Blume–Capel model on the two-sublattice honeycomb lattice, with J₁, J₂′ and D

The infinite two-sublattice honeycomb lattice consists of the integer points (x, y) with x − y ≡ 1 (type A) or 2 (type B) mod 3, with metric R² = x² + xy + y². Each site has a spin S = 0 or ±1, and H = Σ J SᵢSⱼ + Σ D Sᵢ², counting each pair once, with couplings labelled by symmetry class.

class | R² | example | pairs per site
1 | 1 | (1,0) to (0,1), A–B | 3/2
2′ | 3 | (2,0) to (0,1), B–B | 3/2

Bound the ground-state energy per site, E₀, for (J₁, J₂′, D) = (4, 2, 1), (5, 4, 4), (5, 2, 5) and (3, 1, 1).

With spatial averages Q = ⟨S²⟩ and C = ⟨SᵢSⱼ⟩, the energy per site is E = (3/2)J₁C₁ + (3/2)J₂′C₂′ + (1/2)DQ_A + (1/2)DQ_B. An inequality that holds in every state of a small cluster can be averaged over all the cluster's symmetry images. That makes it a linear constraint on these moments in any configuration, periodic or not. Below, a, b, c, … are the values on a cluster's sites, in order, and brackets give the classes of their pairs. Each step adds a constraint that the last optimum violates, and minimizes E again. The steps were picked from a wider search, with the final certificate known.

For (4, 2, 1), E = (1/2)Q_A + (1/2)Q_B + 6C₁ + 3C₂′. Term by term, E ≥ −9 at the moments (Q_A, Q_B, C₁, C₂′) = (0, 0, −1, −1).
On the pair a (1,0), b (0,1) [types AB; in class 1], b² + ab ≥ 0 in all 3² states, so L₁ = Q_B + C₁ ≥ 0. It was −1 at the last optimum; now linear programming gives E ≥ −17/2 at (0, 1, −1, −1).
On the sites of L₁, a² + ab ≥ 0 in all 3² states, so L₂ = Q_A + C₁ ≥ 0. It was −1; now E ≥ −8 at (1, 1, −1, −1).
On the triangle a (1,0), b (2,0), c (0,1) [types ABB; ab, ac in class 1; bc in 2′], ab + ac + bc ≥ −1 in all 3³ states, so L₃ = 1 + 2C₁ + C₂′ ≥ 0. It was −2; now E ≥ −3 at (0, 0, 0, −1).
On the sites of L₃, 2a² + b² + c² + 3ab + 3ac + 2bc ≥ 0 in all 3³ states, so L₄ = Q_A + Q_B + 3C₁ + C₂′ ≥ 0. It was −1; now E ≥ −5/2 at (0, 1, 0, −1).
On (1,−1), (2,0), (0,1) [types BBB; all pairs in class 2′], ab + ac + bc ≥ −1 in all 3³ states, so L₅ = 1 + 3C₂′ ≥ 0. It was −2; now E ≥ −7/3 at (1/3, 1, −1/3, −1/3).
On the centred triangle a (1,−1), b (1,0), c (2,0), d (0,1) [types BABB], add these lines, whose means follow the arrows:
  2b² → 2Q_A
  a² + c² + d² → 3Q_B
  3(ab + bc + bd) → 9C₁
  2(ac + ad + cd) → 6C₂′
Over 3⁴ states the least sum is 0, so L₆ = 2Q_A + 3Q_B + 9C₁ + 6C₂′ ≥ 0. It was −4/3; now E ≥ −11/5 at (3/5, 1, −3/5, 1/5).
On the centred triangle a (1,−1), b (1,0), c (2,0), d (0,1) [types BABB; ab, bc, bd in 1; ac, ad, cd in 2′], 2b² + 2ab + ac + ad + 2bc + 2bd + cd ≥ −1 in all 3⁴ states, so L₇ = 1 + 2Q_A + 6C₁ + 3C₂′ ≥ 0. It was −4/5; now E ≥ −13/6 at (1, 2/3, −2/3, 1/3).
The certificate is E + 13/6 = (1/4)L₁ + 2L₃ + (1/12)L₆ + (1/6)L₇, in which no term is negative. From above, a search of periodic cells suggests S = 0 at (0,1); S = +1 at (2,0), (1,2); otherwise S = −1, with periods (3,0), (0,3) (6-site √3×√3 cell). Per cell SᵢSⱼ sums to −6 over 9 and 3 over 9 pairs, which matches the optimum, so E₀ = −13/6.
Relative to the ordering energy (a uniformly random configuration’s energy minus this one’s), 2/3 + 13/6 = 17/6, the gap went 241%, 224%, 206%, 29%, 12%, 5.9%, 1.2%, 0, and dropping one constraint reopens it to 5.9% (L₆) or 1.2% (L₇). Dropping just L₁ or L₃ costs nothing. For general couplings the multipliers are (3J₁ − 6J₂′ + D)/4 on L₁, (3J₁ − 4D)/4 on L₃, (6J₂′ + D − 3J₁)/12 on L₆ and (3J₁ − 6J₂′ + 2D)/12 on L₇. Varying D alone, the proof holds for 0 ≤ D ≤ 3. Below 0 the structure is beaten by S = −1 on type A and S = +1 on type B, with moments (1, 1, −1, 1).

For (5, 4, 4), E = 2Q_A + 2Q_B + (15/2)C₁ + 6C₂′. With L₁ to L₇, E ≥ −2/3 at (0, 2/3, 0, −1/3).
The certificate is E + 2/3 = (5/12)L₅ + (2/3)L₆ + (1/4)L₇ + (1/6)Q_A. Take S = −1 at (0,1); S = +1 at (1,2); otherwise S = 0, with periods (3,0), (0,3) (6-site √3×√3 cell). Per cell SᵢSⱼ sums to 0 over 9 and −3 over 9 pairs, which matches the optimum, so E₀ = −2/3.
Relative to the ordering energy, 8/3 + 2/3 = 10/3, dropping one constraint reopens the gap to 25% (L₅), 35% (L₆) or 3.6% (L₇). The simpler choice of S = −1 where x + y ≡ 0 mod 2; otherwise S = +1 (4-site cell) has moments (1, 1, −1/3, −1/3), so the certificate's nonzero term is Q_A = 1, and it lies (1/6)·1 = 1/6 above the lower bound.

For (5, 2, 5), E = (5/2)Q_A + (5/2)Q_B + (15/2)C₁ + 3C₂′. With L₁ to L₇, E ≥ 0 at (0, 0, 0, 0).
The certificate is E = (1/4)L₁ + (1/2)L₂ + (3/2)L₄ + (1/4)L₆. Take S = 0 everywhere. Per cell SᵢSⱼ sums to 0 over 3 and 0 over 3 pairs, which matches the optimum, so E₀ = 0.
Relative to the ordering energy, 10/3, dropping one constraint reopens the gap to 7.5% (L₄) or 5.0% (L₆). Dropping just L₁ or L₂ costs nothing. As C₁ = −(3/2)L₁ − 2L₂ + 3L₄ − (1/2)L₆, any configuration within ε of E₀ has −6ε ≤ C₁ ≤ 2ε.

For (3, 1, 1), E = (1/2)Q_A + (1/2)Q_B + (9/2)C₁ + (3/2)C₂′. With L₁ to L₇, E ≥ −2 at (1, 1, −1, 1).
The certificate is E + 2 = (1/2)L₁ + (1/2)L₂ + (3/2)L₃ + (1/2)(1 + C₁). Take S = −1 on type A and S = +1 on type B. Per cell SᵢSⱼ sums to −3 over 3 and 3 over 3 pairs, which matches the optimum, so E₀ = −2.
For general couplings the multipliers are D/2 on L₁, D/2 on L₂, 3J₂′/2 on L₃ and (3J₁ − 6J₂′ − 2D)/2 on (1 + C₁). Varying D alone, the proof holds for 0 ≤ D ≤ 3/2.

The searches whose results were kept took 0.2 s.